Do the charges −1, −1.1 and 1.2 bind at masses 1, 1/2 and 1?

In the 3D continuum (ħ = 1), three particles with masses 1, 1/2 and 1 and charges −1, −1.1 and 1.2 have
H = p₁²/2 + p₂² + p₃²/2 + 1.1/r₁₂ − 1.2/r₁₃ − 1.32/r₂₃.
E is the bottom of the spectrum at zero total momentum, with no exchange symmetry imposed.

Final and intermediate bounds are rounded outwards (lower ones down, upper ones up), with their coefficients rounded in the safe direction. Percentages come from the printed numbers.

1. The threshold. The atom 13 has reduced mass 1/2 and energy −0.36 and the atom 23 has reduced mass 1/3 and energy −0.2904, so binding means E < −0.36. Far away, particle 2 feels −0.22/r, which guarantees some binding but not how much.

2. One exponential. Any state's mean energy bounds E from above. Put r₁₂ = x + y, r₁₃ = x + z, r₂₃ = y + z, with volume r₁₂r₁₃r₂₃ dx dy dz. For the weight exp(−αx − βy − γz), let Π = αβγ. In units of 1/Π³, the overlap (the integral of 1) is 2(α + β + γ)(αβ + αγ + βγ) − 4Π, and the integral of 1/r₁₂ is 2α²β² + (α + β + γ)Π. By parts, ψ = e^(−F) has ⟨p²⟩ = ⟨∇²F⟩/2. Between two exponentials with exponents a, b and a′, b′ at a particle, its p² gives (a + b)(a′ + b′) − (ab′ + a′b)(1 − cos θ), with θ the angle there, and the integral of 1 − cos θ₁ is 4α²(β + γ). Take ψ = exp(−2r₁₃ − r₂₃/2).
ψ² has (α, β, γ) = (4, 1, 5), Π = 20 and overlap 2·10·29 − 4·20 = 500. 1/r₁₂ gives 2·4² + 200 = 232, 1/r₁₃ gives 2·20² + 200 = 1000 and 1/r₂₃ gives 2·5² + 200 = 250.
Then p₁² gives 2·1000 = 2000, p₂² gives (1/2)·250 = 125 and p₃² gives 2·1000 + (1/2)·250 = 2125. The kinetic energy is (1/2)·2000 + 125 + (1/2)·2125 = 4375/2 and the net attraction is −1.1·232 + 1.2·1000 + 1.32·250 = 1274.8.
Multiplying the exponents by λ gives ⟨H⟩ ≤ 4.375λ² − 2.5496λ. At λ ≈ 0.2914, E ≤ −2.5496²/(4·4.375) ≤ −0.37145. That is 3.2% below −0.36.

3. Two exponentials. Take ψ = φ + 2χ/3, with φ = exp(−9r₁₃ − 2r₂₃) and χ = exp(r₁₂ − 5r₁₃ − 8r₂₃).
φ² has (α, β, γ) = (18, 4, 22), Π = 1584 and overlap 2·44·556 − 4·1584 = 42592. 1/r₁₂ gives 2·72² + 69696 = 80064, 1/r₁₃ gives 2·396² + 69696 = 383328 and 1/r₂₃ gives 2·88² + 69696 = 85184.
Then p₁² gives 9·383328 = 3449952, p₂² gives 2·85184 = 170368 and p₃² gives 9·383328 + 2·85184 = 3620320. The kinetic energy is (1/2)·3449952 + 170368 + (1/2)·3620320 = 3705504 and the net attraction is −1.1·80064 + 1.2·383328 + 1.32·85184 = 484366.08.
φχ has (α, β, γ) = (13, 9, 24), Π = 2808 and overlap 2·46·645 − 4·2808 = 48108. 1/r₁₂ gives 2·117² + 129168 = 156546, 1/r₁₃ gives 2·312² + 129168 = 323856 and 1/r₂₃ gives 2·216² + 129168 = 222480. The three 1 − cos θ give 22308, 11988 and 50688.
Then p₁² gives 36·48108 + 9·22308 = 1932660, p₂² gives 14·48108 + 2·11988 = 697488 and p₃² gives 143·48108 − 82·50688 = 2723028. The kinetic energy is (1/2)·1932660 + 697488 + (1/2)·2723028 = 3025332 and the net attraction is −1.1·156546 + 1.2·323856 + 1.32·222480 = 510100.2.
χ² has (α, β, γ) = (8, 14, 26), Π = 2912 and overlap 2·48·684 − 4·2912 = 54016. 1/r₁₂ gives 2·112² + 139776 = 164864, 1/r₁₃ gives 2·208² + 139776 = 226304 and 1/r₂₃ gives 2·364² + 139776 = 404768.
Then p₁² gives −164864 + 5·226304 = 966656, p₂² gives −164864 + 8·404768 = 3073280 and p₃² gives 5·226304 + 8·404768 = 4369664. The kinetic energy is (1/2)·966656 + 3073280 + (1/2)·4369664 = 5741440 and the net attraction is −1.1·164864 + 1.2·226304 + 1.32·404768 = 624508.16.
Relative to φ², the other two have the weights (4/3)·(22/39)³ ≈ 0.2393387 and (4/9)·(99/182)³ ≈ 0.07153341. The sums are about 57970.1 for the norm, 4840290 for the kinetic energy and 651126 for the attraction.
Multiplying the exponents by λ gives ⟨H⟩ ≤ 83.4964λ² − 11.2321λ. At λ ≈ 0.06726, E ≤ −11.2321²/(4·83.4964) ≤ −0.37774.

Result: E ≤ −0.37774. The system is bound by at least 0.37774 − 0.36 = 0.01774, or about 4.9% of the atom's binding energy. A large basis gives −0.38183 (uncertified), so the proof finds about 81% of the binding.
Step 3's state has ⟨1/r₁₂⟩ ≤ 0.151, ⟨1/r₁₃⟩ ≈ 0.553 and ⟨1/r₂₃⟩ ≈ 0.194. So it stays below −0.36 while the coefficient of 1/r₁₂ is under 1.1 + 0.01774/0.151 ≥ 1.21.

Second case. Three particles with masses 1, 1/2 and 1 and charges −1, −1.2 and 1.2 have
H = p₁²/2 + p₂² + p₃²/2 + 1.2/r₁₂ − 1.2/r₁₃ − 1.44/r₂₃.

1. The threshold. The atom 13 has reduced mass 1/2 and energy −0.36 and the atom 23 has reduced mass 1/3 and energy −0.3456, so binding means E < −0.36. Far away, particle 2 feels −0.24/r, which guarantees some binding but not how much.

2. One exponential. Take ψ = exp(−7r₁₃/2 − r₂₃).
ψ² has (α, β, γ) = (7, 2, 9), Π = 126 and overlap 2·18·95 − 4·126 = 2916. 1/r₁₂ gives 2·14² + 2268 = 2660, 1/r₁₃ gives 2·63² + 2268 = 10206 and 1/r₂₃ gives 2·18² + 2268 = 2916.
Then p₁² gives (7/2)·10206 = 35721, p₂² gives 2916 and p₃² gives (7/2)·10206 + 2916 = 38637. The kinetic energy is (1/2)·35721 + 2916 + (1/2)·38637 = 40095 and the net attraction is −1.2·2660 + 1.2·10206 + 1.44·2916 = 13254.24.
Multiplying the exponents by λ gives ⟨H⟩ ≤ 13.75λ² − 4.54534λ. At λ ≈ 0.1653, E ≤ −4.54534²/(4·13.75) ≤ −0.37563. That is 4.3% below −0.36.

3. Two exponentials. Take ψ = φ + 2χ/3, with φ = exp(−8r₁₃ − 2r₂₃) and χ = exp(r₁₂ − 4r₁₃ − 7r₂₃).
φ² has (α, β, γ) = (16, 4, 20), Π = 1280 and overlap 2·40·464 − 4·1280 = 32000. 1/r₁₂ gives 2·64² + 51200 = 59392, 1/r₁₃ gives 2·320² + 51200 = 256000 and 1/r₂₃ gives 2·80² + 51200 = 64000.
Then p₁² gives 8·256000 = 2048000, p₂² gives 2·64000 = 128000 and p₃² gives 8·256000 + 2·64000 = 2176000. The kinetic energy is (1/2)·2048000 + 128000 + (1/2)·2176000 = 2240000 and the net attraction is −1.2·59392 + 1.2·256000 + 1.44·64000 = 328089.6.
φχ has (α, β, γ) = (11, 8, 21), Π = 1848 and overlap 2·40·487 − 4·1848 = 31568. 1/r₁₂ gives 2·88² + 73920 = 89408, 1/r₁₃ gives 2·231² + 73920 = 180642 and 1/r₂₃ gives 2·168² + 73920 = 130368. The three 1 − cos θ give 14036, 8192 and 33516.
Then p₁² gives 24·31568 + 8·14036 = 869920, p₂² gives 12·31568 + 2·8192 = 395200 and p₃² gives 110·31568 − 64·33516 = 1327456. The kinetic energy is (1/2)·869920 + 395200 + (1/2)·1327456 = 1493888 and the net attraction is −1.2·89408 + 1.2·180642 + 1.44·130368 = 297210.72.
χ² has (α, β, γ) = (6, 12, 22), Π = 1584 and overlap 2·40·468 − 4·1584 = 31104. 1/r₁₂ gives 2·72² + 63360 = 73728, 1/r₁₃ gives 2·132² + 63360 = 98208 and 1/r₂₃ gives 2·264² + 63360 = 202752.
Then p₁² gives −73728 + 4·98208 = 319104, p₂² gives −73728 + 7·202752 = 1345536 and p₃² gives 4·98208 + 7·202752 = 1812096. The kinetic energy is (1/2)·319104 + 1345536 + (1/2)·1812096 = 2411136 and the net attraction is −1.2·73728 + 1.2·98208 + 1.44·202752 = 321338.88.
Relative to φ², the other two have the weights (4/3)·(160/231)³ ≈ 0.4430602 and (4/9)·(80/99)³ ≈ 0.2345211. The sums are about 53281.07 for the norm, 3467345 for the kinetic energy and 535132.6 for the attraction.
Multiplying the exponents by λ gives ⟨H⟩ ≤ 65.0765λ² − 10.0435λ. At λ ≈ 0.07717, E ≤ −10.0435²/(4·65.0765) ≤ −0.38751.

Result: E ≤ −0.38751. The system is bound by at least 0.38751 − 0.36 = 0.02751, or about 7.6% of the atom's binding energy. A large basis gives −0.39373 (uncertified), so the proof finds about 82% of the binding.
Step 3's state has ⟨1/r₁₂⟩ ≤ 0.169, ⟨1/r₁₃⟩ ≈ 0.520 and ⟨1/r₂₃⟩ ≈ 0.245. So it stays below −0.36 while the coefficient of 1/r₁₂ is under 1.2 + 0.02751/0.169 ≥ 1.36.